Sharing the kinetic energy among the terms of the Cornell potential for strangeonium

In the continuum in three dimensions, H = −2∇² + V(r), in GeV and GeV⁻¹, for two quarks of mass 0.5, with V(r) = −0.6/r + 0.15r. Bound the lowest level E for ℓ = 0, ℓ = 1 and ℓ = 3 by splitting H into two one-term problems. Errors, in brackets, are relative to the kinetic energy.

Bounds are rounded outwards (lower ones down, upper ones up), and the scaled levels ε are rounded down. Errors come from the printed numbers.

Give each term a share x of T = −2∇². The lowest level of a sum is at least the sum of the lowest levels, which by scaling are 0.18ε/x for −0.6/r and 2·0.075^(2/3) x^(1/3) ε for 0.15r. Each ε is the level for coefficients of unit size. It depends on λ, where the centrifugal term is (λ² − ¼)/r². For −1/r, ε = −1/(1 + 2λ)². Validated node counts bound ε from below in the other cases. The best shares make ⟨T⟩ equal in the pieces' own ground states. Next, λ²/r² can have its own shares y, so that a piece's kinetic part is proportional to x(−d²/dr² − 1/(4r²)) + yλ²/r², and its own λ is λ√(y/x). The best y make the pieces agree on ⟨1/r²⟩ too. Moments are uncertified, as is a piece's slack, which is its energy in the true state minus its lowest level. Errors are measured from the middle of the true level's interval.

For ℓ = 0, λ = 0.5, and the true level has 0.602086 < E < 0.602087, ⟨T⟩ ≈ 0.367 and ⟨1/r²⟩ ≈ 0.296. With ε = −0.25 and 2.3381, equal shares give −0.0900 + 0.6601, or E ≥ 0.570 (8.7%), and ⟨T⟩ ≈ 0.180 and 0.440. Shares 0.349 and 0.651 give −0.1289 + 0.7208, or E ≥ 0.591 (3.0%), with ⟨T⟩ ≈ 0.369 and 0.369, and ⟨1/r²⟩ ≈ 0.369 and 0.266. With both kinds of share:
term | x | y | own λ | ε | level | ⟨1/r²⟩ | share of slack
−0.6/r | 0.24 | 0.495 | 0.71807 | −0.168499 | −0.12637 | 0.301 | 76%
0.15r | 0.76 | 0.505 | 0.40758 | 2.233 | 0.72482 | 0.301 | 24%
This sums to E ≥ 0.5984 (1.0%), so y removes 67% of the error. The radial function exp(−½(r/b)²) has ⟨H⟩ ≈ 3/b² − 0.677028/b + 0.169257b. At b = 2.88 that is 0.3617 − 0.2351 + 0.4875, so E ≤ 0.615 (3.5%). The radial function exp(−½(r/b)^1.5) has ⟨H⟩ ≈ 1.69265/b² − 0.535788/b + 0.2256863b. At b = 2.15 that is 0.366176 − 0.249204 + 0.485226, so E ≤ 0.60220 (0.031%).

For ℓ = 1, λ = 1.5, and the true level has 1.0618093 < E < 1.0618094, ⟨T⟩ ≈ 0.446 and ⟨1/r²⟩ ≈ 0.0641. With ε = −0.0625 and 3.36125, equal shares give −0.0225 + 0.9489, or E ≥ 0.926 (30%), and ⟨T⟩ ≈ 0.0450 and 0.633. Shares 0.159 and 0.841 give −0.07075 + 1.12851, or E ≥ 1.0577 (0.92%), with ⟨T⟩ ≈ 0.445 and 0.447, and ⟨1/r²⟩ ≈ 0.0742 and 0.0627. With both kinds of share:
term | x | y | own λ | ε | level | ⟨1/r²⟩
−0.6/r | 0.075 | 0.199 | 2.4434 | −0.0288572 | −0.069257 | 0.0642
0.15r | 0.925 | 0.801 | 1.3958 | 3.26237 | 1.130623 | 0.0642
This sums to E ≥ 1.06136 (0.10%), so y removes 89% of the error. The radial function r exp(−½(r/b)^1.6) has ⟨H⟩ ≈ 2.9221425/b² − 0.3542776/b + 0.2946886b. At b = 2.56 that is 0.4458836 − 0.1383897 + 0.7544028, so E ≤ 1.061897 (0.020%).

For ℓ = 3, λ = 3.5, and the true level has 1.71494251 < E < 1.71494252, ⟨T⟩ ≈ 0.627 and ⟨1/r²⟩ ≈ 0.0206. With ε = −0.015625 and 5.05092, equal shares give −0.0056 + 1.4259, or E ≥ 1.420 (47%), and ⟨T⟩ ≈ 0.0112 and 0.951. Shares 0.067 and 0.933 give −0.04198 + 1.75550, or E ≥ 1.7135 (0.23%), with ⟨T⟩ ≈ 0.627 and 0.627, and ⟨1/r²⟩ ≈ 0.0224 and 0.0205. With both kinds of share:
term | x | y | own λ | ε | level | ⟨1/r²⟩
−0.6/r | 0.026 | 0.0757 | 5.9721 | −0.00596823 | −0.0413185 | 0.0206
0.15r | 0.974 | 0.9243 | 3.4095 | 4.98101 | 1.7562024 | 0.0206
This sums to E ≥ 1.714883 (0.0095%), so y removes 96% of the error. The radial function r³ exp(−½(r/b)^1.7) has ⟨H⟩ ≈ 5.62468454/b² − 0.2474955/b + 0.390828633b. At b = 3 that is 0.62496495 − 0.08249850 + 1.17248590, so E ≤ 1.7149524 (0.0016%).